Casimir bounds for a Heisenberg magnet on a graph of six sites and six bonds

Site i has spin sᵢ and spin vector Sᵢ (ħ = 1). Enclose the lowest eigenvalue E₀ of
  (a) H = 2S₁·S₂ + 2S₂·S₃ + S₃·S₄ + S₃·S₅ + 2S₄·S₆ + 2S₅·S₆, with spin 1/2 on sites 1, 4 and 5; 1 on sites 2, 3 and 6
  (b) H = 2S₁·S₂ + 3S₂·S₃ + 2S₃·S₄ + 2S₃·S₅ + 3S₄·S₆ + 3S₅·S₆, with all spins 1/2
  (c) H = S₁·S₂ + S₂·S₃ + S₃·S₄ + S₃·S₅ + S₄·S₆ + S₅·S₆, with all spins 1

Bounds are rounded outwards (lower ones down, upper ones up). Percentages come from the rounded numbers as printed.

(a) Giving each term its own lowest eigenvalue, E₀ ≥ −12. Larger blocks can do better, and the addition of angular momenta solves some of them.

If the spins of two groups of sites add up to p ≥ q, the scalar product of their spin vectors is at least −q(p + 1). Allowing stars (a site with some of its neighbours), write H as the sum of the left sides in
  2S₂·(S₁ + S₃) ≥ −2·1·(5/2) = −5
  S₄·(S₃ + S₆) ≥ −(1/2)·3 = −3/2
  S₅·(S₃ + S₆) ≥ −3/2
  S₆·(S₄ + S₅) ≥ −1·2 = −2
The shared terms add up: 1 + 1 = 2 for S₄·S₆, S₅·S₆. So E₀ ≥ −10. Allowing bipartite blocks (two groups with every bond between them) gains nothing.

For an upper bound, take the state with
  S₁ + S₃ (spin 3/2) and S₂ coupled to spin 1/2 up, with scalar product −5/2 and ⟨S₁ᶻ⟩ = 5/18, ⟨S₂ᶻ⟩ = −1/3, ⟨S₃ᶻ⟩ = 5/9
  S₄ + S₅ (spin 1) and S₆ coupled to spin 0, with scalar product −2
In a group of sites at its largest spin p, Sᵢ acts as sᵢ/p times the group's spin, and an inner bond gives sᵢsⱼ. The moments follow from a rule: if spins p and q are coupled to total spin S with Sᶻ = S, the first has the mean z component [S(S+1) + p(p+1) − q(q+1)]/(2S + 2). A bond between separate factors of the state gives ⟨Sᵢᶻ⟩⟨Sⱼᶻ⟩. This gives ⟨H⟩ = 2·(−5/6) + 2·(−5/3) + 2·(−1) + 2·(−1) = −9.

Hence −10 ≤ E₀ ≤ −9, a gap of 11% of the trial energy's depth below the spectrum's mean (at 0). Numerically (uncertified) E₀ ≈ −9.4726, so the lower bound has 53% of the slack.

(b) Term by term, E₀ ≥ −45/4.

Allowing stars, write H as the sum of the left sides in
  S₁·S₂ ≥ −(1/2)·(3/2) = −3/4
  S₂·(S₁ + S₃) ≥ −(1/2)·2 = −1
  2S₃·(S₂ + S₄ + S₅) ≥ −2·(1/2)·(5/2) = −5/2
  3S₆·(S₄ + S₅) ≥ −3·(1/2)·2 = −3
Here 1 + 1 = 2 for S₁·S₂; 1 + 2 = 3 for S₂·S₃. So E₀ ≥ −29/4 = −7.25. Allowing bipartite blocks gains nothing.

For an upper bound, take 2a + 2b − c − d, where a = (1,2)(3,4)(5,6), b = (1,2)(3,5)(4,6), c = (1,4)(2,3)(5,6), d = (1,5)(2,3)(4,6) are products of singlets (↑↓ − ↓↑)/√2. Between two of them, Sᵢ·Sⱼ is −3/4 or 3/4 times the overlap if their bonds link i to j in an odd or even number of steps, and otherwise 0. So
  ⟨a|H|a⟩ = (3/4)(−2 − 2 − 3) = −21/4
  ⟨a|b⟩ = 1/2, ⟨a|H|b⟩ = (3/8)(−2 − 2 − 2 − 3 − 3) = −9/2
  ⟨a|c⟩ = −1/2, ⟨a|H|c⟩ = (−3/8)(−2 − 3 − 2 − 3) = 15/4
  ⟨a|d⟩ = −1/4, ⟨a|H|d⟩ = (−3/16)(−2 − 3 − 2 − 2 − 3 − 3) = 45/16
  ⟨b|H|b⟩ = (3/4)(−2 − 2 − 3) = −21/4
  ⟨b|c⟩ = −1/4, ⟨b|H|c⟩ = (−3/16)(−2 − 3 − 2 − 2 − 3 − 3) = 45/16
  ⟨b|d⟩ = −1/2, ⟨b|H|d⟩ = (−3/8)(−2 − 3 − 2 − 3) = 15/4
  ⟨c|H|c⟩ = (3/4)(−3 − 3) = −9/2
  ⟨c|d⟩ = 1/2, ⟨c|H|d⟩ = (3/8)(−3 − 3 − 3) = −27/8
  ⟨d|H|d⟩ = (3/4)(−3 − 3) = −9/2
and ⟨H⟩ = [4·(−21/4) + 8·(−9/2) − 4·(15/4) − 4·(45/16) + 4·(−21/4) − 4·(45/16) − 4·(15/4) − 9/2 + 2·(−27/8) − 9/2]/[4 + 8·(1/2) − 4·(−1/2) − 4·(−1/4) + 4 − 4·(−1/4) − 4·(−1/2) + 1 + 2·(1/2) + 1] = −195/28 ≤ −6.9642.

Hence −7.25 ≤ E₀ ≤ −6.9642, a gap of 4.1% of the trial energy's depth below the spectrum's mean (at 0). Numerically E₀ ≈ −6.9775, so the lower bound has 95% of the slack.

(c) Term by term, E₀ ≥ −12.

Allowing stars, write H as the sum of the left sides in
  S₁·S₂ ≥ −2
  S₃·(S₂ + S₄ + S₅) ≥ −1·4 = −4
  S₆·(S₄ + S₅) ≥ −1·3 = −3
So E₀ ≥ −9. Allowing bipartite blocks gains nothing.

For an upper bound, take the state with
  S₃ + S₆ (spin 2) and S₄ + S₅ (spin 2) coupled to spin 0, with scalar product −6
  the singlet S₁·S₂ = −2
This gives ⟨H⟩ = −2 − 3/2 − 3/2 − 3/2 − 3/2 = −8.

Hence −9 ≤ E₀ ≤ −8, a gap of 13% of the trial energy's depth below the spectrum's mean (at 0). Numerically E₀ ≈ −8.5716, so the upper bound has 57% of the slack.